Hydrogen in a spherical cavity: local-energy bounds

In atomic units, H = −½∇² − 1/r acts in the 3D continuum region r < 3, with ψ = 0 at r = 3. Bound E, the second level with ℓ = 2, from both sides. Levels are counted within that sector.

Bounds, including intermediate ones, are rounded outwards (lower ones down, upper ones up). Gaps and shortfalls come from the printed numbers.

Removing the wall at r = 3 lowers every level, to the Coulomb level n = 2 + 2 = 4, so E ≥ −1²/(2·4²) = −0.03125. A share 0.11 of the kinetic energy holds −1/r above its level n = 3, −(1/18)/0.11. The other 0.89 sees the empty cavity, whose second level exceeds 4.595, so E ≥ 0.89·4.595 − (1/18)/0.11 ≥ 3.584. The tangent 1/r ≤ (19/32)/r² + 8/19 turns the empty cavity's Bessel order 5/2 into 9/4. That function's second positive zero exceeds 8.757, so E ≥ 8.757²/18 − 8/19 ≥ 3.839.

Put r = 3x and write the radial function as r² f(x). On 0 < x < 1,
  Hf = [−x f″ − 6f′ − 6f]/(18x).
The boundary condition is f(1) = 0. Any such f with one simple node and a bounded local energy e = Hf/f is the second eigenfunction of H − e, with eigenvalue 0, so E lies between the extremes of e. The node is put at x = 5/8. For e to stay finite, f needs f′(0) = −f(0) (the cusp), f″(1) = −6f′(1) and f″(5/8) = −(48/5)f′(5/8).

Degree 5 allows:
  f = (1 − x)(5 − 8x)(1625 + 2600x − 7423x² + 3504x³) = 8125 − 8125x − 57915x² + 134819x³ − 104936x⁴ + 28032x⁵,
  f′ = −8125 − 115830x + 404457x² − 419744x³ + 140160x⁴,
  f″ = −115830 + 808914x − 1259232x² + 560640x³,
  18x·Hf = 859560x − 2888166x² + 2968782x³ − 771984x⁴ − 168192x⁵,
  e = (28652 − 21777x − 3504x²)/(4875 + 7800x − 22269x² + 10512x³).
Expand both polynomials in x^j(1 − x)^(3 − j):
j | numerator | denominator | ratio
0 | 28652 | 4875 | 5.88
1 | 64179 | 22425 | 2.86
2 | 38898 | 7956 | 4.89
3 | 3371 | 918 | 3.67
The denominators are positive, so f has no other zero and e is a weighted mean of the ratios. Rows 1 and 0 prove 2.86 ≤ E ≤ 5.88. Subdivision sharpens that to 3.67 ≤ E ≤ 5.88, with e least at x = 1.

Degree 7 allows:
  f = (1 − x)(5 − 8x)(125 + 200x − 178x² − 803x³ + 1003x⁴ − 320x⁵) = 625 − 625x − 2490x² − 101x³ + 14030x⁴ − 21063x⁵ + 12184x⁶ − 2560x⁷,
  f′ = −625 − 4980x − 303x² + 56120x³ − 105315x⁴ + 73104x⁵ − 17920x⁶,
  f″ = −4980 − 606x + 168360x² − 421260x³ + 365520x⁴ − 107520x⁵,
  18x·Hf = 38610x + 17364x² − 504474x³ + 968970x⁴ − 677766x⁵ + 141936x⁶ + 15360x⁷,
  e = (1287 + 3925x − 8670x² + 3477x³ + 320x⁴)/(375 + 600x − 534x² − 2409x³ + 3009x⁴ − 960x⁵).
Expand both polynomials in x^j(1 − x)^(5 − j):
j | numerator | denominator | ratio
0 | 1287 | 375 | 3.432
1 | 10360 | 2475 | 4.186
2 | 19900 | 5616 | 3.543
3 | 13887 | 3339 | 4.159
4 | 3399 | 864 | 3.934
5 | 339 | 81 | 4.185
Rows 0 and 1 prove 3.432 ≤ E ≤ 4.186.

The next level in the sector is Δ ≈ 3.75 higher. Polynomials that share a numerical solution's node, near x = 0.6204, are fitted to flatten e about its energy. Checked exactly, they give:
degree | lower | upper | gap/Δ | seconds
7 | 3.84 | 3.99 | 0.040 | 0.01
9 | 3.9073 | 3.9113 | 0.0011 | 0.02
11 | 3.909207 | 3.909283 | 2.0e-5 | 0.03
13 | 3.9092409 | 3.9092431 | 5.9e-7 | 0.04

At E ≈ 3.909 the eigenfunction's series begins 1 − x − 4.60x² + 4.08x³ + 8.31x⁴ − 6.74x⁵, and f/625 begins 1 − x − 3.98x² − 0.162x³ + 22.4x⁴ − 33.7x⁵. The printed f of degree 7 has ⟨r⟩ ≈ 1.704, against 1.707 for the eigenfunction (both uncertified). Its bounds are 0.20 Δ apart, while its mean energy is only 8.3e-5 Δ below E (from unrounded values). With the node held at 5/8, the fit of degree 13 gives only 3.83 ≤ E ≤ 4.03, a gap of 0.053 Δ. The comparison bounds fall short of the best upper bound by 1.1 Δ (free atom), 0.087 Δ (shared kinetic energy) and 0.019 Δ (inverse-square tangent).

Local-energy bounds on the lowest level at four values of ℓ:
ℓ | lower | upper
0 | −0.4240 | −0.4239
1 | 0.4812 | 0.4813
2 | 1.2928 | 1.2929
3 | 2.2036 | 2.2037
So E lies above the lowest levels of ℓ = 0, 1, 2 and 3.